Order of two Bloch levels at Y in an orthorhombic lattice with space group Pmmm

A particle in the infinite continuum has H = −∇² + V, with

V = 0.6 C₁ − 0.4 C₂ − 0.8 C₃
C₁ = cos x cos z
C₂ = cos y
C₃ = cos y cos z

The coordinates are the phases bᵢ·r of the cell's reciprocal basis, so ∇² = ∂x² + 1.5∂y² + 0.5∂z², with energies in units of ħ²b₁²/2m. Reciprocal vectors G = (h, j, l) have integer entries, and |G|² = h² + 1.5j² + 0.5l².

At Bloch vector k = (0, 1/2, 0), sector A is even under (x, y, z) → (−x, y, z) and (x, y, −z), and odd under (x, −y, z). Sector B is even under (−x, y, z), (x, −y, z) and (−x, −y, −z). Bound their lowest levels, E_A and E_B, and Δ = E_B − E_A.

Bounds are rounded outwards (lower ones down, upper ones up). Percentages, and bounds on Δ for this V, come from the printed numbers.

Term by term, V ≥ v = −(0.6×1 + 0.4×1 + 0.8×1) = −1.8.

Sector A has symmetrized waves of kinetic energy 0.375, 0.875, 1.375, …, of which nine are needed.

function | kinetic energy t | mean square
f₁ = sin(y/2) | 0.375 | 1/2
f₂ = sin(y/2) cos z | 0.875 | 1/4
f₃ = cos x sin(y/2) | 1.375 | 1/4
f₄ = cos x sin(y/2) cos z | 1.875 | 1/8
f₅ = sin(y/2) cos 2z | 2.375 | 1/4
f₆ = cos x sin(y/2) cos 2z | 3.375 | 1/8
f₇ = sin(3y/2) | 3.375 | 1/2
f₈ = sin(3y/2) cos z | 3.875 | 1/4
f₉ = sin(3y/2) cos 2z | 5.375 | 1/4

C₁f₁ = f₄
C₂f₁ = −(1/2) f₁ + (1/2) f₇
C₃f₁ = −(1/2) f₂ + (1/2) f₈
Vf₁ = 0.2 f₁ + 0.4 f₂ + 0.6 f₄ − 0.2 f₇ − 0.4 f₈
C₁f₂ = (1/2) f₃ + (1/2) f₆
C₂f₂ = −(1/2) f₂ + (1/2) f₈
C₃f₂ = −(1/4) f₁ − (1/4) f₅ + (1/4) f₇ + (1/4) f₉
Vf₂ = 0.2 f₁ + 0.2 f₂ + 0.3 f₃ + 0.2 f₅ + 0.3 f₆ − 0.2 f₇ − 0.2 f₈ − 0.2 f₉

So f₁ has energy θ = 0.375 + 0.2 = 0.575, and squared couplings (after normalization) w₂ = 0.4²/2 = 0.08, w₄ = 0.6²/4 = 0.09, w₇ = 0.2² = 0.04 and w₈ = 0.4²/2 = 0.08. Orthogonal to f₁ and f₂, H ≥ t + v ≥ 1.375 − 1.8 = −0.425. So E = −0.5 is a lower bound if the Schur complement of H − E on f₁ and f₂ is nonnegative. Each other function lowers that by at most the product of its couplings over t + v − E, which leaves 1/2 × [[a, b], [b, c]], with
a = 1.075 − 0.09/0.575 − 0.04/2.075 − 0.08/2.575 ≥ 0.868
c = 0.7875 − 0.045/0.075 − 0.02/1.075 − 0.0625/2.075 − 0.02/2.575 − 0.02/4.075 ≥ 0.126
|b| = |0.2 − 0.04/2.075 − 0.04/2.575| ≤ 0.166
As a > 0 and ac ≥ b², E_A ≥ −0.5. From above, f₁ + u f₂ has energy (0.575 + 0.4 u + 0.5375 u²)/(1 + 0.5 u²), and u = −0.64 gives E_A ≤ 0.45.

Sector B starts at t = 0.375, 0.875, 1.375, …, of which nine are needed.

function | t | mean square
g₁ = cos(y/2) | 0.375 | 1/2
g₂ = cos(y/2) cos z | 0.875 | 1/4
g₃ = cos x cos(y/2) | 1.375 | 1/4
g₄ = cos x cos(y/2) cos z | 1.875 | 1/8
g₅ = cos(y/2) cos 2z | 2.375 | 1/4
g₆ = cos x cos(y/2) cos 2z | 3.375 | 1/8
g₇ = cos(3y/2) | 3.375 | 1/2
g₈ = cos(3y/2) cos z | 3.875 | 1/4
g₉ = cos(3y/2) cos 2z | 5.375 | 1/4

C₁g₁ = g₄
C₂g₁ = (1/2) g₁ + (1/2) g₇
C₃g₁ = (1/2) g₂ + (1/2) g₈
Vg₁ = −0.2 g₁ − 0.4 g₂ + 0.6 g₄ − 0.2 g₇ − 0.4 g₈
C₁g₂ = (1/2) g₃ + (1/2) g₆
C₂g₂ = (1/2) g₂ + (1/2) g₈
C₃g₂ = (1/4) g₁ + (1/4) g₅ + (1/4) g₇ + (1/4) g₉
Vg₂ = −0.2 g₁ − 0.2 g₂ + 0.3 g₃ − 0.2 g₅ + 0.3 g₆ − 0.2 g₇ − 0.2 g₈ − 0.2 g₉

Here θ = 0.375 − 0.2 = 0.175, and w₂ = 0.4²/2 = 0.08, w₄ = 0.6²/4 = 0.09, w₇ = 0.2² = 0.04 and w₈ = 0.4²/2 = 0.08. Keeping g₁ and g₂, with E = −0.53 below 1.375 − 1.8:
a = 0.705 − 0.09/0.605 − 0.04/2.105 − 0.08/2.605 ≥ 0.506
c = 0.6025 − 0.045/0.105 − 0.02/1.105 − 0.0625/2.105 − 0.02/2.605 − 0.02/4.105 ≥ 0.113
|b| = |−0.2 − 0.04/2.105 − 0.04/2.605| ≤ 0.235
As a > 0 and ac ≥ b², E_B ≥ −0.53. From above, g₁ + u g₂ has energy (0.175 − 0.4 u + 0.3375 u²)/(1 + 0.5 u²), and u = 0.64 gives E_B ≤ 0.05.

So far −0.98 ≤ Δ ≤ 0.55, which leaves the order open. Now let P project on a sector's n functions of least kinetic energy, listed above or not. Ritz's upper bound ignores the rest. Schur's lower bound keeps the couplings to them, but lowers V to −1.8 among them. Aronszajn's lowers W = V + 1.8 ≥ 0 to WP(PWP)⁻¹PW, and also bounds the second level, which Temple's inequality needs.

sector | n | Ritz (upper) | Schur | Aronszajn | Temple | (upper − best lower)/splitting | time
A | 1 | 0.58 | −0.99 | −0.94 | no bound | 335% | 5 ms
A | 3 | 0.44 | −0.14 | −0.07 | −3.31 | 113% | 7 ms
A | 7 | 0.366 | 0.343 | 0.344 | 0.290 | 4.9% | 6 ms
A | 17 | 0.35388 | 0.35373 | 0.35373 | 0.35229 | 0.033% | 4 ms
A | 39 | 0.35376429 | 0.35376339 | 0.35376339 | 0.35374550 | 0.00020% | 9 ms
B | 1 | 0.18 | −1.01 | −0.95 | no bound | 249% | 4 ms
B | 3 | 0.04 | −0.33 | −0.27 | −1.44 | 68% | 4 ms
B | 7 | −0.059 | −0.126 | −0.120 | −0.294 | 13% | 4 ms
B | 17 | −0.09892 | −0.09967 | −0.09964 | −0.10703 | 0.16% | 5 ms
B | 39 | −0.0995361 | −0.0995400 | −0.0995399 | −0.0996084 | 0.00084% | 7 ms

Hence −0.45330419 ≤ Δ ≤ −0.45329949, and B is lower. Among all the levels at this k (uncertified), E_A is band 2 and E_B is band 1.

First-order perturbation theory gives Δ = −0.4. Second order gives 0.575 − 0.08/0.5 − 0.09/1.5 − 0.04/3 − 0.08/3.5 ≈ 0.3188 for A, which is provably too low, by about 7.7% of |Δ|. For B it gives 0.175 − 0.08/0.5 − 0.09/1.5 − 0.04/3 − 0.08/3.5 ≈ −0.0812, which is provably too high, by about 4.0% of |Δ|.

With λV in place of V, second order predicts Δ ≈ −0.4 λ.

λ | predicted | certified Δ
−1 | 0.400 | [0.453, 0.454]
0.25 | −0.100 | [−0.102, −0.101]
0.5 | −0.200 | [−0.209, −0.208]
1 | −0.400 | [−0.454, −0.453]
2 | −0.800 | [−1.04, −1.03]
4 | −1.60 | [−2.36, −2.35]